Which solvable potential comes closest to a harmonic trap with a Gaussian dimple?

In the continuum in three dimensions, H = −½∇² + V(r) (ħ = 1, unit mass), with V(r) = r²/2 − 20e^(−2r²). With n radial nodes, bound the levels (n = 0, ℓ = 3), (n = 0, ℓ = 4), (n = 3, ℓ = 0) and (n = 2, ℓ = 3) by pointwise comparison with solvable potentials. Errors, in brackets, are relative to the kinetic energy.

Bounds are rounded outwards (lower ones down, upper ones up). Errors and the gap come from the printed numbers.

Let U be V plus the centrifugal term. If U − W ≥ c everywhere, min–max puts each level above c plus W's level, and U − W ≤ c puts it below. Each c is proved in interval arithmetic, for rounded parameters. Only some of the forms tried are listed. On each side the last is the best, leaving aside any that barely improves on a simpler one. Errors are measured from the middle of the node count's interval.

For n = 0, ℓ = 3, U = r²/2 − 20e^(−2r²) + 6/r², and a validated node count gives 4.250 < E < 4.251, with a kinetic energy near 2.86.
- The pseudoharmonic form, W = ½[s(s − 1)/r² + b²r²], has the level ½[b(4n + 2s + 1)]. With s = 2.06 and b = 0.691: W = 1.0918/r² + 0.2387405r² and U − W ≥ 2.261, tightest at r ≈ 0.83 and 2.1. Adding ½[0.691·5.12] ≈ 1.76896 gives E ≥ 4.02 (8.1%).
- The Morse form, W = ½[α²b²(e^(−2α(r − s)) − 2e^(−α(r − s)))], has the level ½[−α²(b − n − ½)²] if b > n + ½, on the whole line, which only lowers it. With α = 0.043, s = 1.63 and b = 716: W = 473.950472[e^(−0.086(r − 1.63)) − 2e^(−0.043(r − 1.63))] and U − W ≥ 477.322, tightest at r ≈ 0.90 and 2.1. Adding ½[−(0.043·715.5)²] ≈ −473.289 gives E ≥ 4.03 (7.7%).
- Oscillator, with s = 4 and b = 1.01: W = 6/r² + 0.51005r² and U − W ≤ −0.046, tightest at r ≈ 2.0. Adding ½[1.01·9] ≈ 4.545 gives E ≤ 4.50 (8.7%).
- The trigonometric Rosen–Morse form, W = ½[s(s − 1)α²/sin²(αr) − bα cot(αr)], has the level ½[−b²/(2n + 2s)² + α²(n + s)²] inside a wall at π/α. With α = 0.64, s = 4.05 and b = 7.49: W = 2.529792/sin²(0.64r) − 2.3968 cot(0.64r) and U − W ≤ 1.497, tightest at r ≈ 1.6 and 2.7. Adding ½[2.592² − (7.49/8.1)²] ≈ 2.932 gives E ≤ 4.43 (6.3%).
- From above, the search found no gain from moving s away from 4 in the oscillator form.
The gap is 14%. This is how far the two best curves lie from U:
r | 0.84 | 1.3 | 1.8 | 2.4 | 3
probability inside r | 2% | 16% | 47% | 85% | 98%
Morse, below | 0.042 | 0.246 | 0.045 | 0.047 | 0.244
trigonometric Rosen–Morse, above | 3.145 | 0.228 | 0.020 | 0.025 | 0.068

For n = 0, ℓ = 4, U = r²/2 − 20e^(−2r²) + 10/r², and a validated node count gives 5.4394 < E < 5.4395, with a kinetic energy near 2.89.
- The Coulomb form, W = ½[s(s − 1)/r² − b/r], has the level ½[−b²/(2n + 2s)²]. With s = 5 and b = 22.4: W = 10/r² − 11.2/r and U − W ≥ 7.507, tightest at r ≈ 2.2. Adding ½[−(22.4/10)²] ≈ −2.509 gives E ≥ 4.99 (16%).
- Pseudoharmonic, with s = 3.83 and b = 0.828: W = 5.41945/r² + 0.342792r² and U − W ≥ 1.696, tightest at r ≈ 0.80 and 2.3. Adding ½[0.828·8.66] ≈ 3.585 gives E ≥ 5.28 (5.5%).
- Morse, with α = 0.3, s = 2.11 and b = 21.5: W = 20.80125[e^(−0.6(r − 2.11)) − 2e^(−0.3(r − 2.11))] and U − W ≥ 25.2691, tightest at r ≈ 2.1 and 2.9. Adding ½[−(0.3·21)²] ≈ −19.8450 gives E ≥ 5.424 (0.53%).
- Trigonometric Rosen–Morse, with α = 0.57, s = 5.51 and b = 11.1: W = 4.036898745/sin²(0.57r) − 3.1635 cot(0.57r) and U − W ≤ 1.0771, tightest at r ≈ 1.7 and 2.7. Adding ½[3.1407² − (11.1/11.02)²] ≈ 4.4247 gives E ≤ 5.502 (2.2%).
- Oscillator, with s = 5 and b = 1: W = 10/r² + 0.5r² and U − W ≤ 0, tightest at r = ∞. Adding ½[1·11] ≈ 5.5000 gives E ≤ 5.500 (2.1%).

For n = 3, ℓ = 0, U = r²/2 − 20e^(−2r²), and a validated node count gives 5.817 < E < 5.818, with a kinetic energy near 4.07.
- Coulomb, with s = 1 and b = 20: W = −10/r and U − W ≥ 6.96, tightest at r ≈ 0.66 and 2.2. Adding ½[−(20/8)²] ≈ −3.125 gives E ≥ 3.83 (49%).
- The Pöschl–Teller form, W = ½[α²s(s − 1)/sinh²(αr) − α²b(b + 1) sech²(αr)], has the level ½[−α²(b − s − 2n)²] if b > s + 2n. With α = 0.78, s = 0.91 and b = 8.19: W = −0.02491398/sinh²(0.78r) − 22.89594762 sech²(0.78r) and U − W ≥ 4.904, tightest at r ≈ 0.20 and 2.5. Adding ½[−(0.78·1.28)²] ≈ −0.498 gives E ≥ 4.40 (35%).
- Oscillator, with s = 1 and b = 1: W = 0.5r² and U − W ≤ 0, tightest at r = ∞. Adding ½[1·15] ≈ 7.500 gives E ≤ 7.50 (41%).
- Trigonometric Rosen–Morse, with α = 0.62, s = 1.51 and b = 11.8: W = 0.14801322/sin²(0.62r) − 3.658 cot(0.62r) and U − W ≤ 3.428, tightest at r ≈ 1.4 and 3.5. Adding ½[2.7962² − (11.8/9.02)²] ≈ 3.054 gives E ≤ 6.49 (17%).

For n = 2, ℓ = 3, U = r²/2 − 20e^(−2r²) + 6/r², and a validated node count gives 7.819 < E < 7.820, with a kinetic energy near 5.10.
- Coulomb, with s = 4 and b = 29.2: W = 6/r² − 14.6/r and U − W ≥ 8.96, tightest at r ≈ 2.4. Adding ½[−(29.2/12)²] ≈ −2.961 gives E ≥ 5.99 (36%).
- Morse, with α = 0.4, s = 1.55 and b = 13.3: W = 14.1512[e^(−0.8(r − 1.55)) − 2e^(−0.4(r − 1.55))] and U − W ≥ 16.55, tightest at r ≈ 0.79 and 3.2. Adding ½[−(0.4·10.8)²] ≈ −9.331 gives E ≥ 7.21 (12%).
- Pseudoharmonic, with s = 2.49 and b = 0.95: W = 1.85505/r² + 0.45125r² and U − W ≥ 0.899, tightest at r ≈ 0.75 and 3.0. Adding ½[0.95·13.98] ≈ 6.6405 gives E ≥ 7.53 (5.7%).
- Oscillator, with s = 4 and b = 1: W = 6/r² + 0.5r² and U − W ≤ 0, tightest at r = ∞. Adding ½[1·17] ≈ 8.500 gives E ≤ 8.50 (13%).
- Trigonometric Rosen–Morse, with α = 0.55, s = 4.12 and b = 12.4: W = 1.944228/sin²(0.55r) − 3.41 cot(0.55r) and U − W ≤ 3.155, tightest at r ≈ 1.4 and 3.6. Adding ½[3.366² − (12.4/12.24)²] ≈ 5.152 gives E ≤ 8.31 (9.6%).

By these comparisons, the step from (n = 0, ℓ = 4) up to (n = 3, ℓ = 0) is between −1.1 and 1.1, which leaves their order open.